Quantum Max Cut on a 4-regular graph with 9 vertices and 18 edges, with weights

On 9 qubits, hᵢⱼ = (1 − SWAPᵢⱼ)/2 projects on a singlet. Bound the top eigenvalue λ of Σ w hᵢⱼ over the 18 edges:
w = 3 on 2–4, 3–8, 6–7, 8–9
w = 2 on 1–5, 1–7, 2–3, 2–6, 4–5, 6–9
w = 1 on 1–2, 1–3, 3–4, 4–8, 5–6, 5–9, 7–8, 7–9

Bounds are rounded outwards (lower ones down, upper ones up). Percentages come from the printed bounds, and the share of λ that the matching achieves is rounded down.

Any state's score bounds λ from below. A maximum cut, {1,3,4,6,9} | {2,5,7,8}, misses 1–3, 3–4, 6–9, 7–8, and scores 27/2 as a product state. Singlets on the matching 1–5, 2–4, 6–7, 8–9 leave 1/4 on the other edges, and score 11 + 21/4 = 16.25.

From above, a star of d edges has Σh ≤ (d+1)/2, so the positive parts of 2⟨h⟩ − 1 form a fractional matching. Its dual, yᵢ + yⱼ ≥ w with y = 3 on {8}, 2 on {2,6} and 1 on {1,4,5,7} (0 elsewhere), gives λ ≤ (32 + 11)/2 = 21.5.

Squares of Hermitian operators are nonnegative, and expand by h² = h and {hᵢⱼ, hᵢₖ} = (hᵢⱼ + hᵢₖ − hⱼₖ)/2. Images are under (1 5)(2 6)(3 9)(4 7).
  (8 − h₁₂ − 3h₁₃ − 4(h₁₅ + h₁₇))² = 64 − 9.5h₁₂ − 25.5h₁₃ − 32(h₁₅ + h₁₇) − 1.5h₂₃ − 2(h₂₅ + h₂₇) − 6(h₃₅ + h₃₇) − 8h₅₇, weight 10, 2 images
  (9 − 2h₁₂ − 5(h₂₃ + h₂₄) − 3h₂₆)² = 81 − 19h₁₂ − 40(h₂₃ + h₂₄) − 27h₂₆ − 5(h₁₃ + h₁₄) − 3h₁₆ − 12.5h₃₄ − 7.5(h₃₆ + h₄₆), weight 12, 2 images
  (3 − 2(h₁₇ + h₆₇))² = 9 − 6(h₁₇ + h₆₇) − 2h₁₆, weight 54, 2 images
  (4 − 2(h₃₈ + h₈₉) − (h₄₈ + h₇₈))² = 16 − 8(h₃₈ + h₈₉) − 4.5(h₄₈ + h₇₈) − (h₃₄ + h₃₇ + h₄₉ + h₇₉) − 2h₃₉ − 0.5h₄₇, weight 15
  (7 − 4(h₃₈ + h₈₉) − (h₄₈ + h₇₈))² = 49 − 28(h₃₈ + h₈₉) − 8.5(h₄₈ + h₇₈) − 2(h₃₄ + h₃₇ + h₄₉ + h₇₉) − 8h₃₉ − 0.5h₄₇, weight 30
  (3 − 2(h₂₃ + h₂₄ + h₃₄))² = 9 − 6(h₂₃ + h₂₄ + h₃₄), weight 25, 2 images
The weighted sum is ≥ 0, with constant 2×10×64 + 2×12×81 + 2×54×9 + 15×16 + 30×49 + 2×25×9 = 6356. Dropping non-edges, each coefficient of −h should reach 322w:
  1–2, 5–6: 10×9.5 + 12×19 = 323
  1–3, 5–9: 10×25.5 + 12×5 = 315, short by 7 each
  1–5: 2×10×32 = 640, short by 4
  1–7, 4–5: 10×32 + 54×6 = 644
  2–3, 6–9: 10×1.5 + 12×40 + 25×6 = 645
  2–4, 6–7: 12×40 + 54×6 + 25×6 = 954, short by 12 each
  2–6: 2×12×27 = 648
  3–4, 7–9: 12×12.5 + 15×1 + 30×2 + 25×6 = 375
  3–8, 8–9: 15×8 + 30×28 = 960, short by 6 each
  4–8, 7–8: 15×4.5 + 30×8.5 = 322.5
Since h ≤ 1, λ ≤ (6356 + 54)/322 < 19.9069.

Diagonalization certifies 18.41176 ≤ λ ≤ 18.41177. Measured from the lower end, the stars are 17% off and these squares 8.1%. At level k of a hierarchy, a semidefinite program finds the best sum of squares of degree-k polynomials in Paulis or swaps:
  Pauli level 1 (20 moments): λ ≤ 25.1192, 36% off
  swap level 1 (218 moments): λ ≤ 18.6915, 1.5% off
  Pauli level 2 (218 moments, 0.1 s): λ ≤ 18.5089, 0.53% off
  swap level 1 plus products of two edges (887 moments, 2 s): λ ≤ 18.41177, <0.001% off

Uncertified ⟨h⟩ at swap level 1 (in brackets, the top eigenstate), for one edge of each symmetry class: 0.46 (0.53) on 1–2, 0.36 (0.27) on 1–3, 0.74 (0.78) on 1–5, 0.64 (0.61) on 1–7, 0.44 (0.35) on 2–3, 0.79 (0.83) on 2–4, 0.53 (0.51) on 2–6, 0.18 (0.18) on 3–4, 0.73 (0.74) on 3–8, 0.35 (0.32) on 4–8. The relaxation puts 12.176 on the 36 pairs within {1…9}, where a total spin ≥ 1/2 allows (9 − 1)(9 + 3)/8 = 12. That constraint alone gives 18.5869, closing 37% of the gap.

Total spin 9/2 scores 0. For each lower total spin S, the top eigenvalue, and its bound from swap level 1 with ⟨hS²⟩ = S(S+1)⟨h⟩ imposed:
  S = 7/2, irrep [8,1], dimension 9 − 1 = 8: x/2 ≈ 6.366, where x⁴ − 32x³ + 361x² − 1690x + 2765 = 0; bound 6.553
  S = 5/2, irrep [7,2], dimension 36 − 9 = 27: 11.888; bound 12.357
  S = 3/2, irrep [6,3], dimension 84 − 36 = 48: 16.124; bound 16.480
  S = 1/2, irrep [5,4], dimension 126 − 84 = 42: 18.412; bound 18.573
Only S = 1/2 has a bound reaching λ.

By the printed squares alone, the matching achieves 16.25/19.9069 ≥ 81.6% of λ.